Adding strictly correlated electrons to 5 sites of a square lattice

A finite lattice model has any number of electrons, at most two per site. The sites are A (0,0), B (1,0), C (4,0), D (4,1), E (3,2):

  A B     C
          D
        E

The Coulomb pair energy 100/r is rounded to w = 100, 71, 45, 35, 33, 32, 28, 25, 24 at squared distances r² = 1, 2, 5, 8, 9, 10, 13, 16, 17. A pair on one site has w = 150. For 0 ≤ x ≤ 1 the mean occupations are ρ = A x, B 0.1 + x, C 1.2, D 1.9, E 1. A plan is a mixture of configurations (lists of occupied sites) with these means, and V(x) is the least mean repulsion of any plan.

The pair energies are
    A   B   C   D   E
A 150 100  25  24  28
B     150  33  32  35
C         150 100  45
D             150  71
E                 150

Lower bounds. For a potential u on the sites, let c be the least of repulsion minus summed u over the 243 configurations. Averaging over a plan gives V(x) ≥ c + Σ u_i ρ_i(x), a line of slope u_A + u_B. Each u below is optimal at the stated x, and a configuration that attains c is in brackets.
1. At x = 0, u = (101, 132, 395, 421, 235) has c = 798 − 1733 = −935 (ACCDD) and Σuρ = 1522.1 + 233x, so V ≥ 587.1 + 233x.
2. At x = 1, u = (301, 382, 453, 477, 297) has c = 1408 − 2925 = −1517 (ABBCCDD) and Σuρ = 1785.1 + 683x, so V ≥ 268.1 + 683x.
3. Lines 1 and 2 cross at x ≈ 0.71, where u = (201, 232, 420, 445, 262) has c = 1028 − 2163 = −1135 (ABCCDD) and Σuρ = 1634.7 + 433x, so V ≥ 499.7 + 433x.
4. Lines 1 and 3 cross at x ≈ 0.44, where u = (126, 157, 420, 445, 260) has c = 1058 − 2116 = −1058 (ACCDDE) and Σuρ = 1625.2 + 283x, so V ≥ 567.2 + 283x.
5. Lines 2 and 3 cross at x ≈ 0.93, where u = (226, 307, 453, 477, 295) has c = 1323 − 2688 = −1365 (ABCCDDE) and Σuρ = 1775.6 + 533x, so V ≥ 410.6 + 533x.
6. Lines 1 and 4 cross at x ≈ 0.40, where u = (102, 133, 396, 421, 236) has c = 798 − 1736 = −938 (ACCDD) and Σuρ = 1524.4 + 235x, so V ≥ 586.4 + 235x.
7. Lines 3 and 5 cross at x ≈ 0.89, where u = (202, 241, 429, 453, 271) has c = 1028 − 2207 = −1179 (ABCCDD) and Σuρ = 1670.6 + 443x, so V ≥ 491.6 + 443x.
8. Lines 3 and 7 cross at x = 0.81, where u = (201, 240, 428, 453, 270) has c = 1028 − 2203 = −1175 (ABCCDD) and Σuρ = 1668.3 + 441x, so V ≥ 493.3 + 441x.

Upper bounds. At both ends, and wherever the highest line changes, a plan attains it:
x = 0: 0.7 CDDE + 0.1 BCDDE + 0.1 CCDDE + 0.1 CCDE costs 0.7·537 + 0.1·669 + 0.1·932 + 0.1·511 = 587.1.
Lines 1 and 6, x = 0.7/2 = 0.35: 0.45 BCDDE + 0.35 ACDDE + 0.1 CCDDE + 0.1 CCDE costs 0.45·669 + 0.35·638 + 0.1·932 + 0.1·511 = 668.65.
Lines 6 and 4, x = 19.2/48 = 0.4: 0.5 BCDDE + 0.3 ACDDE + 0.1 ACCDE + 0.1 CCDDE costs 0.5·669 + 0.3·638 + 0.1·613 + 0.1·932 = 680.4.
Lines 4 and 3, x = 67.5/150 = 0.45: 0.55 BCDDE + 0.25 ACDDE + 0.1 ACCDDE + 0.1 ACCDE costs 0.55·669 + 0.25·638 + 0.1·1058 + 0.1·613 = 694.55.
Lines 3 and 8, x = 6.4/8 = 0.8: 0.7 ABCDDE + 0.1 ACCDDE + 0.1 BCCDE + 0.1 BCDDE costs 0.7·870 + 0.1·1058 + 0.1·644 + 0.1·669 = 846.1.
Lines 8 and 7, x = 1.7/2 = 0.85: 0.8 ABCDDE + 0.1 BCCDE + 0.05 ACCDDE + 0.05 BCCDDE costs 0.8·870 + 0.1·644 + 0.05·1058 + 0.05·1097 = 868.15.
Lines 7 and 5, x = 81/90 = 0.9: 0.8 ABCDDE + 0.1 ABCCDE + 0.1 BCCDDE costs 0.8·870 + 0.1·846 + 0.1·1097 = 890.3.
Lines 5 and 2, x = 142.5/150 = 0.95: 0.8 ABCDDE + 0.1 ABCCDDE + 0.05 ABCCDE + 0.05 BBCCDE costs 0.8·870 + 0.1·1323 + 0.05·846 + 0.05·927 = 916.95.
x = 1: 0.7 ABCDDE + 0.1 ABBCDDE + 0.1 ABCCDDE + 0.1 ABCCDE costs 0.7·870 + 0.1·1252 + 0.1·1323 + 0.1·846 = 951.1.
Mixing neighbouring plans attains it in between, so V is exact throughout. Its greatest sag below its end-to-end chord is 56.35, and relative to that the largest gap was 97% with 2 lines, 6.3% with 3 or 4, 1.4% with 5 or 6 and 0.14% with 7.

At a kink two potentials are optimal, so their difference stops a combination of counts n from fluctuating:
x | slope | in every optimal plan
0.35 | 233 → 235 | n(ABCE) = 3
0.4 | 235 → 283 | n(ABCDE) = 5
0.45 | 283 → 433 | 75n(AB) + 2n(E) = 77
0.8 | 433 → 441 | n(BCDE) = 5
0.85 | 441 → 443 | n(ABCE) = 4
0.9 | 443 → 533 | 11n(B) + 4n(ACDE) = 31
0.95 | 533 → 683 | 75n(AB) + 2n(E) = 152
For any bias b between 283 and 433, V(x) − bx is least at x = 0.45. Of the slope's overall rise of 450, the kinks where the total number is sharp carry 48 at x = 0.4 (five electrons) and 90 at x = 0.9 (six electrons).